Exactly solvable pieces for the spin-1/2 Heisenberg model on a modulated body-centred cubic lattice, J = (1/2, 1/4, 1)

Spins 1/2 sit on an infinite body-centred cubic lattice with a periodic pattern of couplings. Its 3D cell has five sites (A1, A2, B1, B2, C), and A2(−1,0,0) is A2 shifted by (−1,0,0) cells. Each cell's 20 bonds form three symmetry classes:
class 1, J₁ = 1/2: A1–A2, A1–A2(−1,0,0), A1–A2(0,−1,0), A1–A2(−1,−1,0) (making sheets)
class 2, J₂ = 1/4: A1–B1, A1–B1(−1,0,0), A1–B1(0,1,0), A1–B1(−1,1,0), A2–B2, A2–B2(1,0,0), A2–B2(0,−1,0), A2–B2(1,−1,0) (making sheets)
class 3, J₃ = 1: B1–C(0,0,−1), B1–C(1,0,−1), B1–C(0,−1,−1), B1–C(1,−1,−1), B2–C, B2–C(−1,0,0), B2–C(0,1,0), B2–C(−1,1,0) (making sheets)
H = Σ J Sᵢ·Sⱼ counts each bond once, with ħ = 1. Bound the ground-state energy per site, e.

Decimal bounds are rounded outwards (lower ones down, upper ones up). Gaps and percentages come from the printed numbers.

Let cₖ be the mean of ⟨S·S⟩ over class k. The classes have 4/5, 8/5 and 8/5 bonds per site, so e = (2/5)c₁ + (2/5)c₂ + (8/5)c₃. An operator inequality on a small piece, averaged over its symmetry copies, constrains c₁, c₂ and c₃ in any state. Minimizing e under such constraints gives a lower bound. A piece's sites are numbered as listed, and a sum of spins shares its letter with its quantum number.

Single bonds allow −3/4 ≤ c₁, c₂, c₃ ≤ 1/4, so e ≥ −9/5, with the optimum c = (−3/4, −3/4, −3/4).

Stars.
(a) On the eight-arm star {A1, A2, B1, A2(−1,0,0), A2(0,−1,0), B1(−1,0,0), B1(0,1,0), A2(−1,−1,0), B1(−1,1,0)}, K = S₂+…+S₉ and T = S₁+K give S₁·K = (1/2)T(T+1) − (1/2)K(K+1) − 3/8, with minimum −5/2 at (K, T) = (4, 7/2) (next −2 at (3, 5/2), then −3/2 at (2, 3/2)). Its bonds 1–2, 1–4, 1–5, 1–8 (class 1) and 1–3, 1–6, 1–7, 1–9 (class 2) give 4c₁ + 4c₂ ≥ −5/2, which the last optimum's −6 violates.
(b) The eight-arm star {C, B2, B1(0,0,1), B2(1,0,0), B2(0,−1,0), B1(−1,0,1), B1(0,1,1), B2(1,−1,0), B1(−1,1,1)} has the levels of (a). Its eight bonds of class 3 give 8c₃ ≥ −5/2, which the last optimum's −6 violates.
By (a) and (b), e = (1/10)(4c₁ + 4c₂) + (1/5)(8c₃) ≥ −1/4 − 1/2 = −3/4, now at c = (−5/16, −5/16, −5/16).

Complete multipartite pieces.
(c) On the complete bipartite graph of 2 + 4 sites {A1, A1(1,0,0), A2, B1, A2(0,−1,0), B1(0,1,0)}, K = S₁+S₂, L = S₃+S₄+S₅+S₆ and T = K+L give K·L = (1/2)T(T+1) − (1/2)L(L+1) − (1/2)K(K+1), with minimum −3 at (K, L, T) = (1, 2, 1) (next −2 at (1, 1, 0)). Its bonds 1–3, 1–5, 2–3, 2–5 (class 1) and 1–4, 1–6, 2–4, 2–6 (class 2) give 4c₁ + 4c₂ ≥ −3, which the last optimum's −5/2 satisfies.
They gain nothing, as c = (−5/16, −5/16, −5/16) still satisfies all 9 inequalities kept for these pieces. The others aren't listed here.

Trial states give upper bounds.
Put A2, B1 and C down and A1 and B2 up, reversing with each step along the third axis. Then 4 of 4, 8 of 8 and 8 of 8 bonds are antiparallel, so c = (−1/4, −1/4, −1/4) and e ≤ −3/5 = −0.6.
On each antiparallel bond of class 1 or 3, with i up and j down, now apply exp(−2iθ SˣᵢSʸⱼ), and write s = sin θ, u = cos θ. These gates commute, and a partner of spin S shortens a site's mean spin by u^(2S). Summing 2S over a site's partners gives m = 4 (A1, A2, B1, B2) and 8 (C). With g = uᵐ⁻¹, a gated bond's ⟨S·S⟩ is multiplied by gᵢgⱼ + s(gᵢ + gⱼ), and any other's by u^(2S) for each partner that its ends don't share:
  c₁ = −(1/4)u⁶ − (1/2)su³
  c₂ = −(1/4)u⁸
  c₃ = −(1/4)u¹⁰ − (1/4)su³ − (1/4)su⁷
At s = 0.17, c ≈ (−0.31029, −0.22233, −0.29493) and e ≤ −0.6849.

Each row keeps the pieces above it, except in the last column. Gaps run from the exact fractions above to the −0.6849 of the gated state, relative to its magnitude.
pieces added | inequalities kept for these pieces (the strongest for each left side) | e ≥ | gap | e ≥ from these and single bonds
single bonds | 6 | −1.8000 | 163% | −1.8000
stars | 13 | −0.7500 | 9.5% | −0.7500
complete multipartite pieces | 9 | −0.7500 | 9.5% | −0.9000
The last column also rests on:
  8c₃ ≥ −3, from equal weights on the complete bipartite graph of 2 + 4 sites {B1, B2(1,−1,−1), C(0,0,−1), C(1,0,−1), C(0,−1,−1), C(1,−1,−1)}
  for complete multipartite pieces, e = (1/10)(4c₁ + 4c₂) + (1/5)(8c₃) ≥ −3/10 − 3/5 = −9/10
Of the inequalities kept in all rows together, 18 aren't printed above, as no bound in the table needs them.

So −0.7500 ≤ e ≤ −0.6849. The gated state leaves slack 0.3695 in (a) and 0.1406 in (b). Multiplied by 1/10 and 1/5, that is 57% and 43% of the gap of 0.0651. With e ≤ −0.6849, single bonds and the lettered inequalities force −0.313 ≤ c₃ ≤ −0.271. Separable pairs have c₃ ≥ −1/4, so there are entangled bonds in class 3.

Varying J₁ alone also uses:
  4c₁ ≥ −3/2, from equal weights on the four-arm star {A1, A2, A2(−1,0,0), A2(0,−1,0), A2(−1,−1,0)}
  4c₂ + 4c₃ ≥ −5/2, from equal weights on the eight-arm star {B1, A1, A1(1,0,0), A1(0,−1,0), C(0,0,−1), A1(1,−1,0), C(1,0,−1), C(0,−1,−1), C(1,−1,−1)}
The bound is then a broken line:
J₁ | optimal c | e ≥
0 to 1/2 | (−5/16, −5/16, −5/16) | −5/8 − (1/4)J₁
1/2 to 2 | (−3/8, −1/4, −5/16) | −3/5 − (3/10)J₁